Keeping one direction of a positive remainder for a linear rotor in an axial field

(a) A linear rotor has H = L² + V with V = cos²θ, in units of its rotational constant. E₀ is its lowest energy. Compare V with a solvable potential, then improve that bound by the Cauchy–Schwarz inequality.
(b) As in (a), with V = 2 cos²θ.
(c) As in (a), with V = 4 cos²θ.

Bounds are rounded outwards (lower ones down, upper ones up). Percentages come from the rounded numbers as printed.

(a) The ground state has no node, so work among functions of θ alone. Here ∇²ψ = ψ″ + ψ′ cot θ, with weight sin θ. With c = cos θ ∈ [−1, 1], V = c².

Without V, H₀ has the levels n(n + 1), with φ = 1 at energy e₀ = 0 and a gap Δ = 2 above it. The remainder P = V is nonnegative,
  V = c² ≥ 0
and dropping it gives E₀ ≥ 0.

Keep instead P ≥ |Pφ⟩⟨Pφ|/⟨P⟩ and H₀ ≥ e₀ + Δ(1 − |φ⟩⟨φ|). Their sum exceeds e₀ by at least the lower eigenvalue δ of a 2 × 2 matrix on the span of φ and Pφ, with trace Δ + ⟨P²⟩/⟨P⟩ and determinant Δ⟨P⟩. Averaging over the normalized measure, ⟨cⁿ⁺²⟩/⟨cⁿ⟩ = (n + 1)/(n + 3) and odd moments vanish, so ⟨c²⟩ = 1/3 and ⟨c⁴⟩ = 1/5. Then
  ⟨P⟩ = ⟨c²⟩ = 1/3
  ⟨P²⟩ = ⟨c⁴⟩ = 1/5
  trace = 2 + (1/5)/(1/3) = 13/5 and determinant = 2/3
so E₀ ≥ δ = 13/10 − √((13/10)² − 2/3) = 13/10 − √921/30 > 0.2884. From above, φ itself gives E₀ ≤ 1/3 < 0.3334.

Take ψ = 1 − 3c²/16 + c⁴/80, so that ψ′ = (3c/8 − c³/20) sin θ. With ⟨c⁶⟩ = 1/7, ⟨c⁸⟩ = 1/9 and ⟨c¹⁰⟩ = 1/11 as well,
  norm = ⟨c⁸/6400 − 3c⁶/640 + 77c⁴/1280 − 3c²/8 + 1⟩ = 1/57600 − 3/4480 + 77/6400 − 1/8 + 1 = 89347/100800
  kinetic = ⟨−c⁸/400 + c⁶/25 − 57c⁴/320 + 9c²/64⟩ = −1/3600 + 1/175 − 57/1600 + 3/64 = 841/50400
  potential = ⟨c¹⁰/6400 − 3c⁸/640 + 77c⁶/1280 − 3c⁴/8 + c²⟩ = 1/70400 − 1/1920 + 11/1280 − 3/40 + 1/3 = 4689/17600
and E₀ ≤ (841/50400 + 4689/17600)/(89347/100800) < 0.3194.

So 0.2884 ≤ E₀ ≤ 0.3194, a gap of 9.7% of the zero-point energy. Numerically (uncertified) E₀ ≈ 0.31900. On the same scale the lower bounds 0.0000 and 0.2884 miss it by 100% and 9.6%, and the upper bounds 0.3334 and 0.3194 by 4.5% and 0.13%. The projection recovers 90% of what dropping P lost.

(b) With c = cos θ ∈ [−1, 1], V = 2c².

Without V, H₀ has the levels n(n + 1), with φ = 1 at energy e₀ = 0 and a gap Δ = 2 above it. The remainder P = V is nonnegative,
  V = 2c² ≥ 0
and dropping it gives E₀ ≥ 0.

Averaging over the normalized measure, ⟨cⁿ⁺²⟩/⟨cⁿ⟩ = (n + 1)/(n + 3) and odd moments vanish, so ⟨c²⟩ = 1/3 and ⟨c⁴⟩ = 1/5. Then
  ⟨P⟩ = ⟨2c²⟩ = 2/3
  ⟨P²⟩ = ⟨4c⁴⟩ = 4/5
  trace = 2 + (4/5)/(2/3) = 16/5 and determinant = 4/3
so E₀ ≥ δ = 8/5 − √((8/5)² − 4/3) = 8/5 − 2√69/15 > 0.492. From above, φ itself gives E₀ ≤ 2/3 < 0.667.

Take ψ = 1 − 2c²/5 + c⁴/5, so that ψ′ = (4c/5 − 4c³/5) sin θ. With ⟨c⁶⟩ = 1/7, ⟨c⁸⟩ = 1/9 and ⟨c¹⁰⟩ = 1/11 as well,
  norm = ⟨c⁸/25 − 4c⁶/25 + 14c⁴/25 − 4c²/5 + 1⟩ = 1/225 − 4/175 + 14/125 − 4/15 + 1 = 6512/7875
  kinetic = ⟨−16c⁸/25 + 48c⁶/25 − 48c⁴/25 + 16c²/25⟩ = −16/225 + 48/175 − 48/125 + 16/75 = 256/7875
  potential = ⟨2c¹⁰/25 − 8c⁸/25 + 28c⁶/25 − 8c⁴/5 + 2c²⟩ = 2/275 − 8/225 + 4/25 − 8/25 + 2/3 = 1184/2475
and E₀ ≤ (256/7875 + 1184/2475)/(6512/7875) = 2766/4477 < 0.618.

So 0.492 ≤ E₀ ≤ 0.618, a gap of 21% of the zero-point energy. Numerically (uncertified) E₀ ≈ 0.6113. On the same scale the lower bounds 0.000 and 0.492 miss it by 100% and 20%, and the upper bounds 0.667 and 0.618 by 9.1% and 1.1%. The projection recovers 80% of what dropping P lost.

(c) With c = cos θ ∈ [−1, 1], V = 4c².

Without V, H₀ has the levels n(n + 1), with φ = 1 at energy e₀ = 0 and a gap Δ = 2 above it. The remainder P = V is nonnegative,
  V = 4c² ≥ 0
and dropping it gives E₀ ≥ 0.

Averaging over the normalized measure, ⟨cⁿ⁺²⟩/⟨cⁿ⟩ = (n + 1)/(n + 3) and odd moments vanish, so ⟨c²⟩ = 1/3 and ⟨c⁴⟩ = 1/5. Then
  ⟨P⟩ = ⟨4c²⟩ = 4/3
  ⟨P²⟩ = ⟨16c⁴⟩ = 16/5
  trace = 2 + (16/5)/(4/3) = 22/5 and determinant = 8/3
so E₀ ≥ δ = 11/5 − √((11/5)² − 8/3) = 11/5 − √489/15 > 0.725. From above, φ itself gives E₀ ≤ 4/3 < 1.334.

Take ψ = 1 − 3c²/4 + c⁴/4, so that ψ′ = (3c/2 − c³) sin θ. With ⟨c⁶⟩ = 1/7, ⟨c⁸⟩ = 1/9 and ⟨c¹⁰⟩ = 1/11 as well,
  norm = ⟨c⁸/16 − 3c⁶/8 + 17c⁴/16 − 3c²/2 + 1⟩ = 1/144 − 3/56 + 17/80 − 1/2 + 1 = 839/1260
  kinetic = ⟨−c⁸ + 4c⁶ − 21c⁴/4 + 9c²/4⟩ = −1/9 + 4/7 − 21/20 + 3/4 = 101/630
  potential = ⟨c¹⁰/4 − 3c⁸/2 + 17c⁶/4 − 6c⁴ + 4c²⟩ = 1/44 − 1/6 + 17/28 − 6/5 + 4/3 = 689/1155
and E₀ ≤ (101/630 + 689/1155)/(839/1260) = 10490/9229 < 1.137.

So 0.725 ≤ E₀ ≤ 1.137, a gap of 37% of the zero-point energy. Numerically (uncertified) E₀ ≈ 1.1277. On the same scale the lower bounds 0.000 and 0.725 miss it by 100% and 36%, and the upper bounds 1.334 and 1.137 by 18% and 0.82%. The projection recovers 64% of what dropping P lost.